Sum-rule bounds on the frontier π polarizability of the 2,2′-bithiophene radical cation

The 2,2′-bithiophene radical cation, C₈H₆S₂⁺, has the SMILES c1csc(-c2cccs2)c1 when neutral, whose order numbers its heavy atoms. It is held planar, with these (y, z) in Å and their images under (y, z) → (−y, −z): C1 (0.81, 2.89), C2 (−0.57, 3.08), S3 (−1.43, 1.64), C4 (0.01, 0.70), C6 (−1.15, −1.55). Hydrogens lie on the outer bisectors, with C–H = 1.09 Å. Ĥ is the Coulomb Hamiltonian of 7 of its 11 valence π electrons (78 electrons in all are frozen) in 8 orbitals: π₃² π₄² π₅² π₆¹ of Hartree–Fock (ROHF) in 6-31G, and the 4 virtual π combinations closest to the STO-3G space. Its rounded integrals define a finite-basis problem, not the continuum one. Energies are in Eh, with totals counted from E(ROHF) = −1100.959 Eh. The spin-averaged Fock levels are π₃ −0.544 (20% each on C4 and C5), π₄ −0.536 (24% each on S3 and S9), π₅ −0.528 (22% each on S3 and S9), π₆ −0.336 (17% each on C2 and C8), π₇ −0.043 (18% each on C2 and C8), π₈ 0.078 (18% each on C2 and C8), π₉ 0.154 (23% each on C1 and C7) and π₁₀ 0.204 (19% each on C10 and C6). Percentages are uncertified weights of orbitals on atoms and, below, of vectors in excitations i → a of the ROHF determinant (only the largest are listed).

ψ is the lowest of 1176 ²Bg states (in C₂h). An excited state n, at ω above it, has strength s = |⟨n|Z|ψ⟩|², where Z sums the electrons' coordinates. Bound α_zz = 2Σs/ω, and likewise α_yy, in atomic units, from the sums m_k = Σsωᵏ, which are expectation values in ψ, and a sharp floor under ω. Bounds are rounded outwards. Widths are taken from the printed bounds; other table entries, intermediate steps and diagnostics use unrounded values.

Z takes ψ into 1176 excited ²Au states, as 46% π₃ → π₆, 27% π₆ → π₇ and 5.7% π₄ → π₉. The lowest (76% π₅ → π₆) has ω ≥ Δ = 0.088. Both ψ and Δ come from an untimed diagonalization, and are then verified. The sums are m₀ = 14.9960, m₁ = 3.47557, m₂ = 1.13801 and m₃ = 0.530151. Putting every ω at Δ gives Unsöld's α_zz ≤ 2m₀/Δ = 29.992/0.088 ≈ 341. The mean is a₁ = m₁/m₀ = 0.23177, so by convexity α_zz ≥ 29.992/0.23177 ≈ 129. With the variance b₁² = m₂/m₀ − a₁² ≈ 0.022172, the worst case is a 2×2 matrix with elements a₁, b₁ and a* that has one level at Δ. That needs a* = 0.088 + 0.022172/(0.23177 − 0.088) ≈ 0.2422, so α_zz ≤ 29.992/(0.23177 − 0.022172/0.2422) ≈ 214. From m₃ the true element is a₂ ≈ 0.5695, and 29.992/(0.23177 − 0.022172/0.5695) ≈ 155 is a lower bound again. In general the sums through m_2k fix k Lanczos steps, and α_zz = 2m₀/(a₁ − b₁²/(a₂ − b₂²/…)). As the derivatives of 1/ω alternate in sign, this is too low when cut off after a_k (Gauss), and too high when closed by the a* that puts a pole at Δ (Radau):
k | a_k | b_k | a* | α_zz ≥ | ≤ | width/middle
1 | 0.2318 | 0.1489 | 0.2422 | 129 | 214 | 50%
2 | 0.5695 | 0.2973 | 0.3582 | 155 | 184 | 17%
3 | 0.8430 | 0.3654 | 0.3634 | 162.9 | 172.5 | 5.7%
4 | 0.9706 | 0.5559 | 0.5969 | 164.9 | 169.1 | 2.5%
5 | 1.032 | 0.5625 | 0.8153 | 166.1 | 168.3 | 1.3%
6 | 1.460 | 0.7465 | 0.9521 | 166.8 | 167.9 | 0.66%
7 | 1.812 | 0.8245 | 0.8782 | 167.16 | 167.70 | 0.32%
8 | 1.788 | 0.8106 | 0.8105 | 167.30 | 167.58 | 0.17%
9 | 1.849 | 0.7727 | 0.6628 | 167.36 | 167.49 | 0.078%

The 9 steps take 16 ms. At k = 2, Gauss puts the rounded strengths 13.12 at 0.175 and 1.87 at 0.626, and Radau 4.90 at 0.088, 9.43 at 0.266 and 0.67 at 0.806. The uncertified spectrum's main lines are 3.06 at 0.107 (69% π₃ → π₆), 8.26 at 0.180 (67% π₆ → π₇) and 1.26 at 0.404 (15% π₄ → π₉). Radau's pole at Δ gives 61% of its bound, but the real level only 0.66% of α_zz. The upper side has 58% of the unrounded slack. The oscillator strengths sum to 2m₁ = 6.95, against 7 active electrons.

Y takes ψ into 1176 excited ²Au states, as 39% π₄ → π₇, 25% π₅ → π₈ and 11% π₆ → π₉. The lowest (76% π₅ → π₆) has ω ≥ Δ = 0.088. Here m₀ = 7.899, so α_yy ≤ 15.80/0.088 ≈ 180, and then:
k | a_k | b_k | a* | α_yy ≥ | ≤ | width/middle
1 | 0.4120 | 0.1301 | 0.1402 | 38.3 | 54.3 | 35%
2 | 0.5171 | 0.2889 | 0.3094 | 41.6 | 46.0 | 10%
3 | 0.7455 | 0.3870 | 0.4315 | 42.6 | 44.3 | 3.9%
4 | 0.8777 | 0.5280 | 0.7128 | 43.10 | 43.87 | 1.8%
5 | 1.152 | 0.5789 | 0.8511 | 43.38 | 43.76 | 0.87%
6 | 1.431 | 0.7106 | 0.9587 | 43.53 | 43.71 | 0.41%

By each table's last row, the difference α_zz − α_yy lies in [123.65, 123.96], and its sign is settled at k = 1. At a frequency ν < 0.088, 2/ω becomes 1/(ω − ν) + 1/(ω + ν). At k = 9, the ν² coefficient of α_zz lies in [8102, 8290], and α_zz(ν) in:
ν | k = 1 | k = 2 | k = 9
0.026 | [131, 231] | [158, 196] | [173.10, 173.40]
0.053 | [136, 315] | [170, 251] | [195.5, 197.6]
0.079 | [146, 948] | [193, 654] | [260, 308]